Closed-form bounds for a C₂₃H₁₇ radical with four hexagons in the Hubbard model

The molecule is C₂₃H₁₇, with the SMILES [CH2]C=C(c1ccccc1)c1c2ccccc2cc2ccccc12. Its 23 carbons, numbered in that order, have one π orbital each, and the 26 bonds are 1–2–…–9, 10–11–…–23, 3–10, 4–9, 10–23, 11–16 and 18–23. The Hamiltonian is H = −t Σ hᵢⱼ + U Σ nᵢ↑nᵢ↓, where hᵢⱼ = Σσ (c†ᵢσ cⱼσ + h.c.) hops along a bond. Here t = 1 and U = 2, so energies are in units of t.

We bracket E₀, the lowest energy of this finite lattice model with 23 π electrons, from the bond graph and its spectrum. Working figures are rounded, while bounds come from interval arithmetic.

Bounds are rounded outwards (lower ones down, upper ones up), and working figures to the nearest. Gaps and percentages come from the printed bounds, and a percentage after “at least” is rounded down.

The graph is bipartite, with the 12 atoms 1, 3, 5, 7, 9, 11, 13, 15, 17, 19, 21 and 23 on one sublattice and 11 on the other, so by Lieb's theorem the ground state has spin 1/2. Its adjacency matrix A has one zero eigenvalue, and the others are ±x, where y = x² solves y¹¹ − 26y¹⁰ + 289y⁹ − … − 336 = 0. So x = 2.5128, 2.1696, 2, 1.7321, 1.4142, 1.3046, 1 (four times) and 0.5261. Dropping the repulsion gives E₀ ≥ −2Σx ≥ −31.319.

At half filling the repulsion equals Σ(nᵢ − 1)². Shared equally among each atom's bonds, it leaves 26 dimers, whose lowest states are singlets at w/2 − √(w²/4 + 4), with w the mean of 2/degree over the two ends.

degrees | bonds | w | energy ≥
1 and 2 | 1 | 3/2 | −1.3861
2 and 2 | 10 | 1 | −1.5616
2 and 3 | 9 | 5/6 | −1.6263
3 and 3 | 6 | 2/3 | −1.6943

These add up to −41.8046, worse than dropping the repulsion. Give each atom all of its repulsion and half of each hop. Its d neighbours act as one orbital with hopping √d/2, so that star's lowest energy is 0.5 − √(0.25 + d). With one of degree 1, 15 of degree 2 and seven of degree 3, E₀ ≥ −0.6181 − 15×1.0000 − 7×1.3028 = −24.7377.

Langer and Mattis's bound splits H − 11.5 by spin, into two copies of Tσ + 0.5Σsᵢ(nᵢσ − ½), where Tσ is one spin's hopping and sᵢ = 2nᵢ,−σ − 1 = ±1 is conserved. With s the diagonal matrix of those signs, each is at least −½tr√(A² + 0.25 − 0.5(As + sA)). Changing sign on one sublattice reverses only the last term, so by concavity it can be dropped:
E₀ ≥ 11.5 − tr√(A² + 0.25) ≈ 11.5 − 2(2.5621 + 2.2265 + 2.0616 + 1.8028 + 1.5000 + 1.3971 + 4×1.1180 + 0.7258) − 0.5 = −22.4958, and the certified bound is E₀ ≥ −22.496.

For upper bounds, let the two spins fill the negative levels of −A with opposite staggered potentials ±Δ. At Δ = 0.2, with ω = √(x² + Δ²), each eigenvalue ±x contributes −x²/ω to the hopping energy and Δ/ω to the total staggered moment.

x | eigenvalues | ω | x²/ω | Δ/ω
2.5128 | 2 | 2.5207 | 2.5049 | 0.0793
2.1696 | 2 | 2.1788 | 2.1604 | 0.0918
2.0000 | 2 | 2.0100 | 1.9900 | 0.0995
1.7321 | 2 | 1.7436 | 1.7207 | 0.1147
1.4142 | 2 | 1.4283 | 1.4002 | 0.1400
1.3046 | 2 | 1.3198 | 1.2896 | 0.1515
1.0000 | 8 | 1.0198 | 0.9806 | 0.1961
0.5261 | 2 | 0.5628 | 0.4918 | 0.3554
0.0000 | 1 | 0.2000 | 0.0000 | 1.0000

The hopping energy is −30.9600, and the moment per atom is m = 0.20144. Each atom's double occupancy is (1 − mᵢ²)/4, and uneven moments only lower the total, so this spin-density wave's repulsion is at most 11.5(1 − m²) ≈ 11.0334, and E₀ ≤ −19.926. A self-consistent unrestricted determinant reaches −19.984, with |n↑ − n↓| = 0.53 (1), 0.38 (17), 0.33 (3), 0.29 (2), 0.21 (10), 0.20 (15, 19), 0.17 (12, 13, 21, 22), 0.15 (5, 9, 11, 14, 20, 23), 0.14 (7), 0.13 (16, 18), 0.11 (4) and 0.10 (6, 8) on the atoms in brackets.

A product of singlets puts the six-electron ground state on the hexagons {4, 5, 6, 7, 8, 9}, {11, 12, 13, 14, 15, 16} and {18, 19, 20, 21, 22, 23} (at most −5.4094 each) and the two-electron one on 1–2 and 3–10 (1 − √5 = −1.2361 each), and leaves one electron on atom 17. The other six bonds average to zero, so E₀ ≤ −18.700.

With the unrestricted determinant, −22.496 ≤ E₀ ≤ −19.984, a gap of 13% of that state's binding energy from separate atoms. A matrix-product state of bond dimension 200 reaches −21.240, so at least 50% of that gap is on the upper side. Redoing the closed-form constructions at other U gives:

U | E₀ ≥ | ≤ spin-density wave | ≤ product of singlets | gap to the best of these
0.5 | −28.714 | −28.449 | −25.356 | 0.93%
1 | −26.390 | −25.585 | −22.926 | 3.1%
4 | −16.985 | −11.973 | −12.662 | 34%
8 | −10.973 | −6.354 | −7.088 | 55%
16 | −6.165 | −3.231 | −3.673 | 68%